A two-dimensional acceptor with heavy–light hole mixing

In effective atomic units H = ½p² + 0.25[(p_x² − p_y²)σ_x + 2p_xp_yσ_y] − 1/r, with Pauli matrices σ for the two hole subbands. Enclose E, the second level with F_z = L_z + σ_z = 1, in the 2D continuum.

Bounds are rounded outwards (lower ones down, upper ones up), and each ε up to which W ≥ 0 is proved is rounded down. Gaps and percentages come from the printed numbers.

The bands' inverse masses are 0.5 and 1.5. The kinetic energy is ½p·Gp for a 4×4 matrix G, whose symmetric choice has eigenvalues 0, 1 (×2) and 2. The momenta commute, so ½iε_abσ_z can be added to G_ab for free, which makes them 0.5 (×3) and 2.5.

The kinetic energy is at least 0.25p², and the sector's second Coulomb level has n = 3/2, so E ≥ −1/(2·0.5·1.5²) ≥ −0.4445.

To prove E ≥ ε, show that H − ε has at most one negative eigenvalue. For a share t of the kinetic energy, write H − ε = [t(p² + λ²)/2 − 1/r] + W. The bracket is diagonal in the Sturmians, which are Coulomb functions with the common exponent λ and ⟨1/r⟩ = 1. Its entries are tλn − 1, with n = radial nodes + |m| + ½, so only the first few are negative. W is a sum of squares ‖Xψ‖². Projecting each Xψ on a few Sturmians can only lower it, and leaves a finite matrix (Bazley–Fox).

Take t = 0.49, λ = 1.2 and ε = −0.3529, so that W = ½p·(G − 0.49)p + 0.0001. Drop the last term, which is positive. Let c₁ to c₁₀ be ψ's coefficients on (n, m, spin) = (1/2, 0, ↑), (3/2, 0, ↑), (5/2, 0, ↑), (5/2, 2, ↓), (7/2, 0, ↑), (7/2, 2, ↓), (9/2, 0, ↑), (9/2, 2, ↓), (11/2, 0, ↑), (11/2, 2, ↓). The bracket is nonnegative on all others, and on these it gives
  −0.706c₁² − 0.118c₂² + 0.47c₃² + 0.47c₄² + 1.058c₅² + 1.058c₆² + 1.646c₇² + 1.646c₈² + 2.234c₉² + 2.234c₁₀².
Projected on n ≤ 9/2, the term in p·(G − t)p adds
  0.1428(c₁ + (6/7)c₂ − (5/14)c₃ − 2.144c₄ − (1/2)c₅ − 1.342c₆ − (9/14)c₇ − 0.9965c₈ − (5/14)c₉ − 0.5074c₁₀)²
  + 0.2623(c₂ + (3/4)c₃ + (25√6/204)c₄ − (7/12)c₅ − 1.566c₆ − (3/4)c₇ − (25√10/68)c₈ − (5/12)c₉ − 0.5920c₁₀)²
  + 0.3443(c₃ + (25√6/153)c₄ + (5/9)c₅ + 0.2983c₆ − c₇ − (25√10/51)c₈ − (5/9)c₉ − 0.7893c₁₀)²
  + 0.02944(c₄ + 0.4228c₆ − 0.06343c₈ − 0.03230c₁₀)²
  + 0.3400(c₅ + (5√30/51)c₆ − c₉ − (5√210/51)c₁₀)²
  + 0.03370(c₆ + 0.4607c₈ − 0.07639c₁₀)²
  + 0.03318(c₈ + (√21/7)c₁₀)²
  + 0.01776(c₁₀)².
The sum has the diagonal −0.563, 0.249, 0.980, 1.23, 1.63, 2.13, 2.20, 3.01, 2.74, 3.30. Eliminating c₁₀ down to c₁ gives the pivots 3.30, 2.58, 2.82, 1.93, 2.01, 1.37, 1.17, 0.686, 0.031, −0.687. With only one negative pivot, E ≥ −0.3529.

Now every square is projected on n ≤ N + 1. The upper bound is Rayleigh–Ritz's on n ≤ N, with its own λ, and both are checked in interval arithmetic.
N | functions | λ | t | lower | upper | gap/binding | seconds, given λ
3/2 | 2 | 1.2 | 0.49 | −0.358 | −0.222 | 0.44 | 0.08
5/2 | 4 | 1.1 | 0.49 | −0.352 | −0.258 | 0.30 | 0.08
9/2 | 8 | 1.1 | 0.49 | −0.329 | −0.301 | 0.090 | 0.1
13/2 | 12 | 1.1 | 0.49 | −0.3210 | −0.3085 | 0.040 | 0.08
19/2 | 18 | 1.1 | 0.49 | −0.3166 | −0.31096 | 0.018 | 0.08
27/2 | 26 | 1.1 | 0.49 | −0.3144 | −0.31149 | 0.0093 | 0.1
39/2 | 38 | 1.1 | 0.49 | −0.3131 | −0.31167 | 0.0046 | 0.09
55/2 | 54 | 1.1 | 0.49 | −0.31245 | −0.31173 | 0.0023 | 0.1
79/2 | 78 | 1.1 | 0.49 | −0.31211 | −0.311751 | 0.0012 | 0.1
111/2 | 110 | 1.1 | 0.49 | −0.31194 | −0.311757 | 5.9e-4 | 0.2
159/2 | 158 | 1.1 | 0.49 | −0.311849 | −0.311759 | 2.9e-4 | 0.3
The binding energy obeys 0.311759 ≤ −E ≤ 0.311849, and relative gaps use its lower end. The earlier lower bounds fall short of the best upper one by 43% (heaviest mass) and 13% (the worked projection).

At N = 159/2 and λ = 1.1, a small t leaves more Sturmians with tλn < 1, and a large t makes W ≥ 0 fail sooner:
t | 1/(tλ) | W ≥ 0 is proved up to ε = | lower
0.05 | 18.2 | −0.0303 | −0.3160
0.1 | 9.09 | −0.0605 | −0.3132
0.3 | 3.03 | −0.1815 | −0.31204
0.49 | 1.86 | −0.2965 | −0.311849

The best Ritz function's moments (uncertified) are ⟨1/r⟩ ≈ 0.624, ⟨r⟩ ≈ 2.49, ⟨p²⟩ ≈ 1.08 and ⟨σ_z⟩ ≈ 0.872. The weights of abs(m) = 0 and 2 are 0.9361 and 0.0639.

Other levels, bounded the same way:
sector | level | lower | upper | level − E ≥ | ≤
F_z = 2 | 1 | −0.29700 | −0.29699 | 0.01475 | 0.01486
F_z = 3 | 1 | −0.11282 | −0.11281 | 0.19893 | 0.19904
F_z = 1 | 1 | −2.52803 | −2.52770 | −2.21628 | −2.21585

Varying a factor on the mixing:
factor | binding at least | at most
0.3 | 0.22871 | 0.22877
0.6 | 0.24970 | 0.24977
0.9 | 0.29109 | 0.29118
1 | 0.31175 | 0.31185